Ground-space overlaps and the gap of a 5-state chain with a matrix-product ground state

On an infinite chain with the states |0⟩, |1⟩, |2⟩, |3⟩, |4⟩, Ω has amplitudes ⋯A(s₁)A(s₂)⋯, where
A(0) = [[2,0,0], [0,−2,0], [0,0,2]]
A(1) = [[1,0,0], [0,1,0], [0,0,−2]]
A(2) = [[0,2,0], [0,0,−2], [−1,0,0]]
A(3) = [[3,0,0], [0,2,0], [0,0,2]]
A(4) = [[0,0,1], [−2,0,0], [0,1,0]]
In H = Σhᵢ, each h projects 2 adjacent sites on the kernel of their density matrix in Ω. Bound the bulk gap Δ.

All bounds are rounded outwards (lower ones down, upper ones up). Percentages come from the printed bounds.

The entries of A(s₁)A(s₂) give the 2-site states that occur in Ω:
(1,1): 4|00⟩ + 2|01⟩ + 6|03⟩ + 2|10⟩ + |11⟩ + 3|13⟩ − 4|24⟩ + 6|30⟩ + 3|31⟩ + 9|33⟩ − |42⟩
(1,2): 4|02⟩ + 2|12⟩ − 4|20⟩ + 2|21⟩ + 4|23⟩ + 6|32⟩ + |44⟩
(1,3): 2|04⟩ + |14⟩ − 4|22⟩ + 3|34⟩ + 2|40⟩ − 2|41⟩ + 2|43⟩
(2,1): 4|04⟩ − 2|14⟩ + 2|22⟩ − 4|34⟩ − 4|40⟩ − 2|41⟩ − 6|43⟩
(2,2): 4|00⟩ − 2|01⟩ − 4|03⟩ − 2|10⟩ + |11⟩ + 2|13⟩ − 2|24⟩ − 4|30⟩ + 2|31⟩ + 4|33⟩ − 4|42⟩
(2,3): 4|02⟩ − 2|12⟩ − 4|20⟩ + 4|21⟩ − 4|23⟩ − 4|32⟩ − 2|44⟩
(3,1): −2|02⟩ + 2|12⟩ − 2|20⟩ − |21⟩ − 3|23⟩ − 2|32⟩ − 2|44⟩
(3,2): 2|04⟩ − 2|14⟩ − 2|22⟩ + 2|34⟩ − 2|40⟩ + |41⟩ + 2|43⟩
(3,3): 4|00⟩ − 4|01⟩ + 4|03⟩ − 4|10⟩ + 4|11⟩ − 4|13⟩ − |24⟩ + 4|30⟩ − 4|31⟩ + 4|33⟩ − 2|42⟩
They span 9 of 25 dimensions. Products of length 2 span all 3×3 matrices and 3 sites have exactly 9 zero-energy states. So on any longer stretch those differ only by their end indices, and Ω is the infinite chain's only one.

Lower bounds. Let εₘ be the least nonzero level of m consecutive terms with open ends. Terms more than 1 apart commute, so their products are ≥ 0, and ‖h‖ ≤ 1. Squaring the block and adding its translates, as Knabe did, then gives Δ ≥ (mεₘ − 1)/(m − 1), which no length below makes positive. A semidefinite program also looks for a γ for which H² − γH splits into positive m-term pieces and positive distant products, so Δ ≥ γ.
m | largest matrix | εₘ ≥ | unknowns in the program | γ | seconds
2 | 47 | 0.1425 | 56 | fails (≈ −0.59) | 0.05
3 | 219 | 0.1295 | 2322 | fails (≈ −0.012) | 6

The transfer map E(X) = ΣA(s)XA(s)ᵀ is [[14,4,1], [4,9,4], [1,1,12]] on X₁₁,X₂₂,X₃₃ and [[3,−4,−2], [−2,−2,2], [−2,1,8]] on X₁₂,X₂₃,X₃₁ (likewise transposed). From (x − 3)²(x − 17)(x² − 6x − 30)²(x² − 18x + 75) = 0 its top eigenvalue is λ = 17, with left eigenvector L = diag(12, 7, 8) and right R = diag(3, 2, 1). The next in modulus is 11.45, so the correlation length is 2.53.

Inner products of n-site ground states are entries of Eⁿ, here block by block:
E²: [[213,93,42], [96,101,88], [30,25,149]]; [[21,−6,−30], [−6,14,16], [−24,14,70]]
E³: [[3396,1731,1089], [1836,1381,1556], [669,494,1918]]; [[135,−102,−294], [−78,12,168], [−240,138,636]]
They fix δ = ‖G_XY G_YZ − G_XYZ‖, where G projects on the zero-energy states of adjacent stretches X, Y, Z. Following Fannes, Nachtergaele and Werner, cover the chain by blocks XY of m terms, s = |X| = |Z| sites apart. Each is at least εₘ(1 − G), and those projectors add up to an operator with gap at least 1 − 2δ. Averaging over the s placements gives Δ ≥ (s/m)εₘ(1 − 2δ):
2+1+2 sites: δ ≤ 0.71, no bound
2+2+2 sites: δ ≤ 0.516, no bound
Longer blocks need no diagonalization, as H_XYZ ≥ (H_XY + H_YZ)/2 has at least (1 − δ)/2 times the gap of its parts. On 2+2+2 sites δ ≤ 0.516, so ε₅ ≥ 0.0313. On 3+3+3 sites δ ≤ 0.42, so ε₈ ≥ 0.00907. Then 5+4+5 sites have δ ≤ 0.286, so Δ ≥ (5/8)·0.00907·0.428 ≥ 0.00242.
Nachtergaele's martingale method instead sorts an excitation by the leftmost site Z at which it leaves the ground space. If YZ has n sites and m terms, X is infinite and δ√n < 1, then Δ ≥ εₘ(1 − δ√n)²/m:
∞+2+1 sites: δ ≤ 0.491, δ√3 ≤ 0.851, Δ ≥ 0.1425·0.149²/2 ≥ 0.00158
∞+3+1 sites: δ ≤ 0.337, δ√4 ≤ 0.674, Δ ≥ 0.1295·0.326²/3 ≥ 0.00458

One site has density matrix [[116,6,0,96,0], [6,41,0,52,0], [0,0,74,0,0], [96,52,0,206,0], [0,0,0,0,56]]/493. A single mode Σₓe^(ikx)(Oₓ − ⟨O⟩)Ω is orthogonal to Ω, so Δ is at most its energy f/S, where f and S are the Fourier sums over all x of ⟨O₀†HOₓ⟩ and of the connected Cₓ = ⟨O₀†Oₓ⟩. Cₓ and S come from unrounded values. The 9 best distinct bounds from the |s⟩⟨t|, with k the best multiple of π/2 or π/3 for each O:
O | ⟨O⟩ | C₀, C₁, C₂ | f | k | S | Δ ≤
|0⟩⟨1| | 6/493 | 0.0830, 0.0194, 0.0118 | 0.09852 − 0.003049 cos k | 0 | 0.1891 | 0.505
|1⟩⟨0| | 6/493 | 0.235, 0.0194, 0.0118 | 0.321 − 0.0821 cos k | 0 | 0.341 | 0.701
|2⟩⟨0| | 0 | 4/17, −200/8381, 0.00387 | 0.2334 − 0.07172 cos k | 0 | 0.2008 | 0.806
|2⟩⟨3| | 0 | 206/493, 416/8381, 0.0224 | 0.4035 − 0.04980 cos k | 0 | 0.6102 | 0.580
|2⟩⟨4| | 0 | 56/493, 8/493, 0.00519 | 0.11194 + 0.0064379 cos k | 0 | 0.17129 | 0.692
|3⟩⟨0| | 96/493 | 0.197, 0.0604, 0.0236 | 0.225 + 0.0407 cos k | 0 | 0.397 | 0.670
|3⟩⟨1| | 52/493 | 0.0720, 0.0192, 0.0130 | 0.08345 − 0.002732 cos k | 0 | 0.1903 | 0.425
|3⟩⟨2| | 0 | 74/493, 416/8381, 0.0224 | 0.155 + 0.0392 cos k | 0 | 914/2669 | 0.568
|3⟩⟨4| | 0 | 56/493, 320/8381, 0.0161 | 0.1149 + 0.03279 cos k | 0 | 0.2565 | 0.576
Optimizing a plane wave of one tensor that replaces the A's on 1, 2, 3 sites (36, 180, 900 parameters, 6 s) gives Δ ≤ 0.0532, 0.0447, 0.0430 at k = 0.

So 0.00458 ≤ Δ ≤ 0.0430, a width of 89% of the upper bound. Overlapping blocks reach 5.6% of the upper bound, and the martingale method 11%.